Boundary terms in a cluster bound for the spinless t–V model on the trellis lattice at n = 1/4

Spinless fermions move on an infinite two-dimensional lattice with sites A and B in each cell. Each cell's bonds, with the far end's cell offset in brackets, are of three types:
  α (legs): A–A(1,0), B–B(1,0)
  β (rungs): A–B
  γ (between ladders): B–A(0,1), B–A(1,1)
Each site has five bonds.

  H = Σ_bonds [−t T_ij + V n_i n_j],

with T_ij = c†_i c_j + h.c. and n_i = c†_i c_i. Here t = 1 and V = 2. There are n = 1/4 fermions per site, or 1/2 per cell, and e is the ground-state energy per site.

Take the cluster B00 A01 B10 A11 B11 B20 A21 B21 A31, with sites numbered 1 to 9 in that order. Sites are named by position, so B10 is site B of cell (1,0). Which equalities between the means of equivalent operators raise its lower bound on e most, starting from equal weights?

Bounds are rounded outwards (lower ones down, upper ones up). Gaps and percentages come from the printed numbers.

Averaging a ground state over the lattice's symmetries keeps its energy and gives equivalent terms equal means. All sites are equivalent. So if a cluster operator h has the same total coefficient, for each type of term, as one cell of H − μ Σ n_i, then 2e − 0.5μ = ⟨h⟩, which is at least the lowest level λ of h over all sectors of particle number. Each bound has its own best μ, and a cluster's means refer to a mixture of the lowest states of h with the right density. The cluster has the bonds α 13 24 36 47 58 79, β 45 78, γ 12 14 34 37 67 69. Equal weights give
  h = −(1/3)(T_12 + T_13 + T_14 + T_24 + T_34 + T_36 + T_37 + T_47 + T_58 + T_67 + T_69 + T_79) − 0.5(T_45 + T_78) + (2/3)(n_1 n_2 + n_1 n_3 + n_1 n_4 + n_2 n_4 + n_3 n_4 + n_3 n_6 + n_3 n_7 + n_4 n_7 + n_5 n_8 + n_6 n_7 + n_6 n_9 + n_7 n_9) + (n_4 n_5 + n_7 n_8) − μ[(2/9)(n_1 + n_2 + n_3 + n_4 + n_5 + n_6 + n_7 + n_8 + n_9)],
and e ≥ −0.8928 at μ ≈ −0.73. The largest sector has 126 states. Some of the means that should agree are (uncertified)
  T_13 0.262, T_24 0.491, T_47 0.153, T_58 0.258;
  n_1 n_3 0.018, n_2 n_4 0.012, n_4 n_7 0.064, n_5 n_8 0.009;
  T_12 0.563, T_14 0.535, T_34 0.293;
  n_1 0.301, n_2 0.270, n_3 0.138, n_4 0.290, n_5 0.195.

Upper bounds come from trial states. Uncorrelated sites, filled at random, have energy 0.3125. A Hartree–Fock state with about equal densities on all sites gives e ≤ −0.6487. Separate strips holding 9/10 of the bonds, in matrix-product states of bond dimension 120, give e ≤ −0.6479. A gap is the distance from a lower bound to −0.6487, relative to the energy 0.3125 + 0.6487 = 0.9612 gained over the uncorrelated sites.

If operators F and G are equivalent in the lattice, a multiple of F − G may be added to h, and the best one forces ⟨F⟩ = ⟨G⟩. Below, operators are averaged over the permutations generated by (1 6)(2 9)(4 7)(5 8). For the five types of operator whose means disagree most, among simple ones on up to three orbitals, imposing just the most violated relation gives
  T_24 − T_47, with mean 0.338: e ≥ −0.8589;
  T_12 − T_34, with mean 0.270: e ≥ −0.8607;
  T_23 − T_17, with mean 0.201: e ≥ −0.8608;
  n_1 − n_3, with mean 0.163: e ≥ −0.8784;
  n_4 T_67 − n_2 T_34, with mean 0.121: e ≥ −0.8679.
Each step below makes such trials and keeps the best, reoptimizing all coefficients. An arrow is a translation, and ~ another symmetry.
step | F | G | their sites | ⟨F⟩, ⟨G⟩ before | both after | lower bound | its rise as a share of the starting gap
1 | T_24 | T_47 | A01 A11 → A11 A21 | 0.491, 0.153 | 0.358 | −0.8589 | 14%
2 | T_12 | T_34 | B00 A01 → B10 A11 | 0.566, 0.322 | 0.414 | −0.8342 | 10%
3 | n_4 T_36 | n_2 T_13 | A11 B10 B20 → A01 B00 B10 | 0.079, 0.018 | 0.051 | −0.8242 | 4.1%
4 | n_4 T_78 | n_5 T_78 | A11 A21 B21 ~ B11 A21 B21 | 0.074, 0.031 | 0.050 | −0.8177 | 2.7%
5 | T_16 | T_27 | B00 B20 ~ A01 A21 | 0.014, −0.064 | −0.056 | −0.8162 | 0.6%
6 | T_23 | T_17 | A01 B10 ~ B00 A21 | 0.158, 0.101 | 0.110 | −0.8121 | 1.7%
7 | T_15 | T_35 | B00 B11 ~ B10 B11 | 0.200, 0.085 | 0.123 | −0.8065 | 2.3%
8 | n_4 T_58 | n_5 T_24 | A11 B11 B21 ~ B11 A01 A11 | 0.066, 0.036 | 0.055 | −0.8029 | 1.5%
9 | n_2 T_58 | n_5 T_79 | A01 B11 B21 ~ B11 A21 A31 | 0.101, 0.077 | 0.079 | −0.8021 | 0.3%
10 | n_4 T_89 | n_2 T_57 | A11 B21 A31 → A01 B11 A21 | 0.062, 0.031 | 0.045 | −0.8000 | 0.9%
11 | n_4 T_79 | n_1 T_36 | A11 A21 A31 ~ B00 B10 B20 | 0.095, 0.068 | 0.084 | −0.7990 | 0.4%
12 | n_2 T_17 | n_4 T_39 | A01 B00 A21 → A11 B10 A31 | 0.046, 0.033 | 0.039 | −0.7973 | 0.7%

At step 4 the largest mismatch, 0.054 between T_16 and T_27, would have gained 0.0007, against 0.0065 for the one kept. Steps 3, 4, 5, 6, 7, 8, 9, 10, 11 and 12 bring in operators that h did not contain. Rounded to three decimals, the final certificate, at μ = −0.329, adds to h
  −0.061(T_24 − T_47) + 0.533(T_12 − T_34) + 0.611(n_4 T_36 − n_2 T_13) + 0.545(n_4 T_78 − n_5 T_78) + 0.21(T_16 − T_27) + 0.525(T_23 − T_17) + 0.123(T_15 − T_35) + 0.504(n_4 T_58 − n_5 T_24) + 0.235(n_2 T_58 − n_5 T_79) + 0.21(n_4 T_89 − n_2 T_57) + 0.12(n_4 T_79 − n_1 T_36) + 0.375(n_2 T_17 − n_4 T_39).
With 0, 1, 2, … fermions the lowest levels are about 0.00, −1.430, −1.430, −1.430, −1.430, −1.00, −0.05, 2.43, 6.33, 10.66. The proved minimum gives e ≥ [−1.4303 − 0.329 × 0.5]/2 = −0.7974. A separate certificate, not shown, has less rounded coefficients, and its own minimum over all particle numbers gives −0.7973.

Optimizing the weights of H's terms imposes 14 relations and gives −0.8042. Whole families add to that:
family | more relations | lower bound | share of that gap closed
+ n_k T_ij | 50 | −0.7894 | 10%
+ T_ij | 4 | −0.7921 | 7.8%
+ n_k n_i n_j | 16 | −0.8011 | 2.0%
+ n_i n_j | 4 | −0.8015 | 1.7%
+ the families on up to two orbitals together | 8 | −0.7916 | 8.1%
+ the families on up to three orbitals together | 74 | −0.7878 | 11%
The single families' largest mismatches at the optimized weights are n_4 T_68 0.057 against n_2 T_35 0.00002; T_25 0.272 against T_48 0.152; n_2 n_3 n_5 0.019 against n_1 n_5 n_7 0.006; n_3 n_5 0.064 against n_1 n_5 0.032.
The last row took 2 s from a warm start, and the twelve chosen relations reach 91% of its gain over their starting point.

The gap 0.1391 of the best bound splits among the terms of H by the difference of their uncertified means:
term | coefficient per site | mean in the bound | in the best trial state | part of the gap
T_ij on α bonds | −1 | 0.304 | 0.310 | −0.006
n_i n_j on α bonds | 2 | 0.028 | 0.038 | 0.020
T_ij on β bonds | −0.5 | 0.310 | 0.165 | 0.073
n_i n_j on β bonds | 1 | 0.026 | 0.056 | 0.030
T_ij on γ bonds | −1 | 0.432 | 0.424 | 0.008
n_i n_j on γ bonds | 2 | 0.011 | 0.018 | 0.014

Result: −0.7878 ≤ e ≤ −0.6487, a gap of 14%. The lower bound comes from adding the families on up to three orbitals together, by a separate certificate that is not shown.